Bounds on the charge gap of a 12-site piece of the square lattice in the Hubbard model

The sites, with one orbital each, lie on a square grid:

 1   2   3
 4   5   6
 7   8   9  10
        11  12

The 16 nearest-neighbour bonds are 1–2–3, 4–5–6, 7–8–9–10, 11–12, 1–4, 2–5, 3–6, 4–7, 5–8, 6–9, 9–11 and 10–12. The Hamiltonian is H = −t Σ hᵢⱼ + U Σ nᵢ↑nᵢ↓, where hᵢⱼ = Σσ (c†ᵢσ cⱼσ + h.c.) hops along a bond. Here t = 1 and U = 2, so energies are in units of t.

E(N) is the lowest energy of this finite lattice model with N electrons and any spin. We bound Δ = E(13) + E(11) − 2E(12).

Bounds are rounded outwards (lower ones down, upper ones up). Differences and percentages come from the printed numbers.

The one-electron levels are ±2.9120, ±2.0782, ±1.4142, ±1.0961 and 0 (four times), so 12 free electrons leave an open shell, with four in the four orbitals at 0. The graph is bipartite, so particle–hole symmetry gives E(13) = E(11) + 2.

energy | N = 11 | N = 12 | N = 13 | second difference
free electrons | −15.0010 | −15.0010 | −15.0010 | 0.0000
least interaction energy | 0 | 0 | 2 | 2
best determinant found (upper bounds) | −10.712 | −10.125 | −8.712 | 0.826
Lanczos vector (upper bounds) | −11.217 | −10.600 | −9.217 | 0.766

The Lanczos vectors have spins 1/2, 0 and 1/2. To prove Δ > 0, lower bounds on E(11) and E(13) must add up to more than 2×(−10.600) = −21.200. For each N we minimize ⟨H⟩ over moments for which ⟨A†B⟩ is a positive semidefinite matrix and ⟨A†(Σnᵢ − N)⟩ = 0, averaging over the four permutations of the sites that preserve H, and verify the dual solution in interval arithmetic. For N = 11 and 13 every multiplet has a member with total Sᶻ = ½, so that is fixed too. Rung 0 draws A and B from 1, cᵢσ, nᵢ, nᵢ↑nᵢ↓, cᵢ↑cᵢ↓ and the spins Sᵢ, and each later rung adds a family, all together with adjoints, spin-rotated images and i ↔ j.

rung | added | most moments | seconds | E(11) ≥ | E(12) ≥ | E(13) ≥ | Δ ≥ | Δ ≤
0 | – | 467 | 0.6 | −15.002 | −15.002 | −13.002 | −6.804 | 9.570
1 | nᵢ↓cᵢ↑ on the 12 sites | 669 | 1.3 | −12.364 | −11.594 | −10.364 | −1.528 | 2.754
2 | Sᶻᵢcⱼ↑ + S⁻ᵢcⱼ↓ on the 16 bonds | 1630 | 9.0 | −11.813 | −10.975 | −9.813 | −0.426 | 1.516
3 | Sᶻᵢcₖ↑ + S⁻ᵢcₖ↓ on the 20 pairs i, k two bonds apart | 3817 | 78 | −11.571 | −10.830 | −9.571 | 0.058 | 1.226

Rung 3 is the first to prove Δ > 0. By the last, 12 electrons are favoured over both 11 and 13 for every chemical potential between −10.600 + 11.571 = 0.971 and −9.571 + 10.600 = 1.029. The last brackets on the three energies are 0.354, 0.230 and 0.354 wide, which makes that on Δ 1.168 wide, or 152% of the trial states' |Δ|.

Rung 2 gives these bounds when it is told less about the sector.

rung 2 with | E(11) ≥ | E(12) ≥ | E(13) ≥ | Δ ≥ | Δ ≤
no condition on Sᶻ | −11.821 | −10.975 | −9.821 | −0.442 | 1.516
only ⟨Σnᵢ⟩ = N | −11.821 | −10.976 | −9.821 | −0.442 | 1.518

These are some of the last rung's uncertified moments, with the symmetry-averaged trial states' in brackets.

moment | N = 11 | N = 12 | N = 13
⟨n₁⟩ | 0.900 (0.949) | 1.000 (1.000) | 1.099 (1.051)
⟨n₂⟩ | 0.905 (0.799) | 1.000 (1.000) | 1.095 (1.202)
⟨n₃⟩ | 0.916 (0.958) | 1.000 (1.000) | 1.084 (1.042)
⟨n₅⟩ | 0.929 (0.975) | 1.000 (1.000) | 1.071 (1.024)
⟨n₆⟩ | 0.899 (0.803) | 1.000 (1.000) | 1.101 (1.197)
⟨n₉⟩ | 0.900 (0.972) | 1.000 (1.000) | 1.100 (1.028)
⟨n₁₀⟩ | 0.956 (0.998) | 1.000 (1.000) | 1.044 (1.002)
Σ⟨nᵢ↑nᵢ↓⟩ | 1.368 (1.541) | 1.717 (1.791) | 2.368 (2.541)

Around other electron numbers, rung 2 gives:

N | E(N) ≥ | E(N) ≤ | Δ ≥ | trial Δ | Δ ≤
8 | −12.995 | −12.799 | – | – | –
9 | −12.739 | −12.356 | −0.714 | 0.089 | 0.855
10 | −12.431 | −11.824 | −0.904 | 0.075 | 1.289
11 | −11.813 | −11.217 | −0.972 | 0.010 | 1.202
12 | −10.975 | −10.600 | −0.426 | 0.766 | 1.516
13 | −9.813 | −9.217 | −0.972 | 0.010 | 1.202
14 | −8.431 | −7.824 | −0.904 | 0.075 | 1.289
15 | −6.739 | −6.356 | −0.714 | 0.089 | 0.855
16 | −4.995 | −4.799 | – | – | –